Exactly solvable pieces for the SU(3) Heisenberg model on the stacked triangular lattice, J = (1, 1/2)

SU(3) spins, each with three colours, sit on the infinite stacked triangular lattice (identical layers directly above each other). Its 3D cell has one site (A), and A(1,0,0) is A shifted by (1,0,0) cells. Each cell's four bonds form two symmetry classes:
class 1, J₁ = 1: A–A(1,0,0), A–A(0,1,0), A–A(1,−1,0) (in a layer, making sheets)
class 2, J₂ = 1/2: A–A(0,0,1) (between layers, making chains)
H = Σ J Pᵢⱼ counts each bond once, and Pᵢⱼ swaps two sites' colours. Bound the ground-state energy per site, e.

Decimal bounds are rounded outwards (lower ones down, upper ones up). Gaps and percentages come from the printed numbers.

Let pₖ be the mean of ⟨P⟩ over class k. The classes have 3 and 1 bonds per site, so e = 3p₁ + (1/2)p₂. An operator inequality on a small piece, averaged over its symmetry copies, constrains p₁ and p₂ in any state. Minimizing e under such constraints gives a lower bound. A piece's sites are numbered as listed. The sum C of all swaps within a set equals Σ (column − row) over the boxes of its Young diagram, which has at most three rows, and subsets' diagrams combine by the Littlewood–Richardson rule. Diagrams are given by row lengths, in the order of the C terms.

Single bonds allow −1 ≤ p₁, p₂ ≤ 1, so e ≥ −7/2, with the optimum p = (−1, −1).

Stars.
(a) On the six-arm star {A, A(1,0,0), A(−1,0,0), A(0,1,0), A(0,−1,0), A(1,−1,0), A(−1,1,0)}, P₁₂+P₁₃+P₁₄+P₁₅+P₁₆+P₁₇ = C(1…7) − C(2…7) has minimum −2, at [3,3,1] [3,3] (C = 1, 3), [4,2,1] [4,2] (C = 3, 5) and [5,1,1] [5,1] (C = 7, 9), and next −1. Its six bonds of class 1 give 6p₁ ≥ −2, which the last optimum's −6 violates.
(b) On the eight-arm star {A, A(1,0,0), A(−1,0,0), A(0,1,0), A(0,−1,0), A(0,0,1), A(0,0,−1), A(1,−1,0), A(−1,1,0)}, P₁₂+P₁₃+P₁₄+P₁₅+P₁₆+P₁₇+P₁₈+P₁₉ = C(1…9) − C(2…9) has minimum −2, at [4,4,1] [4,4] (C = 6, 8), [5,3,1] [5,3] (C = 8, 10), [6,2,1] [6,2] (C = 12, 14) and others, and next −1. Its bonds 1–2, 1–3, 1–4, 1–5, 1–8, 1–9 (class 1) and 1–6, 1–7 (class 2) give 6p₁ + 2p₂ ≥ −2, which the last optimum's −8 violates.
By (a) and (b), e = (1/4)(6p₁) + (1/4)(6p₁ + 2p₂) ≥ −1/2 − 1/2 = −1, now at p = (−1/3, 0).

Simplices gain nothing, as p = (−1/3, 0) still satisfies the one inequality kept for these pieces: 3p₁ ≥ −3, from equal weights on the triangle {A, A(1,0,0), A(0,1,0)}.

Complete multipartite pieces.
(c) On the square {A, A(1,0,0), A(0,1,0), A(1,−1,0)} (opposite corners first), P₁₃+P₁₄+P₂₃+P₂₄ = C(1…4) − C(3,4) − C(1,2) has minimum −2, at [2,1,1] [2] [1,1] (C = −2, 1, −1) and [2,2] [2] [2] (C = 0, 1, 1), up to swapping like groups of sites, and next 0, for example at [2,1,1] [1,1] [1,1] (C = −2, −1, −1). Its four bonds of class 1 give 4p₁ ≥ −2, which the last optimum's −4/3 satisfies.
They gain nothing, as p = (−1/3, 0) still satisfies both inequalities kept for these pieces. The other is 2p₁ + 2p₂ ≥ −2, from equal weights on the square {A, A(1,0,1), A(1,0,0), A(0,0,1)} (opposite corners first).

Pieces with weighted inner bonds gain nothing, as p = (−1/3, 0) still satisfies all 9 inequalities kept for these pieces, which aren't listed here.

Trial states give upper bounds.
A group of n sites, antisymmetrized in n colours, has P = −1 inside. Between groups of n and m sites with s colours in common, ⟨P⟩ = s/(nm).
Colour {A, A(1,0,0)} with 1,2 and {A(0,0,1)} with 3, and repeat by (1,0,1), (1,−1,−1) and (0,1,−1). Then p₁ = (−1 + 6 × 0 + 2 × 1/2)/9 = 0 and p₂ = (2 × 0 + 1/2)/3 = 1/6, so e ≤ 1/12 < 0.0834.
Colour {A, A(−1,0,0), A(0,−1,0)} with 1,2,3, and repeat by (1,0,1), (1,−1,−1) and (0,1,−1). Then p₁ = (3 × (−1) + 6 × 1/3)/9 = −1/9 and p₂ = 1/3, so e ≤ −1/6 < −0.1666.
Random colours have e = 7/6, and the second state gains 4/3 on that.

Each row keeps the pieces above it, except in the last column. Gaps run from the exact fractions above to the −1/6 of the second state, relative to that gain.
pieces added | inequalities kept for these pieces (the strongest for each left side) | e ≥ | gap | e ≥ from these and single bonds
single bonds | 4 | −3.5000 | 250% | −3.5000
stars | 6 | −1.0000 | 63% | −1.0000
simplices | 1 | −1.0000 | 63% | −3.5000
complete multipartite pieces | 2 | −1.0000 | 63% | −1.7500
pieces with weighted inner bonds | 9 | −1.0000 | 63% | −1.7858
The last column also rests on:
  7p₁ + p₂ ≥ −4, from weights 2 (3–4, 3–5) and 1 (1–2, 1–3, 1–4, 1–5) on the 5-site piece {A, A(0,0,1), A(1,0,0), A(0,1,0), A(1,−1,0)}
  for complete multipartite pieces, e = (5/8)(4p₁) + (1/4)(2p₁ + 2p₂) ≥ −5/4 − 1/2 = −7/4
  for pieces with weighted inner bonds, e = (1/14)p₂ + (3/7)(7p₁ + p₂) ≥ −1/14 − 12/7 = −25/14
Of the inequalities kept in all rows together, twelve aren't printed above, as no bound in the table needs them.

So −1.0000 ≤ e ≤ −0.1666. The second state leaves slack 4/3 in (a) and 2 in (b). Multiplied by 1/4 and 1/4, that is 40% and 60% of the gap of 5/6. With e ≤ −1/6, single bonds and the lettered inequalities force −0.334 ≤ p₁ ≤ 0.112.

Varying J₂ alone needs no new inequality. The bound is then a broken line:
J₂ | optimal p | e ≥
0 to 1 | (−1/3, 0) | −1
1 to 2 | (0, −1) | −J₂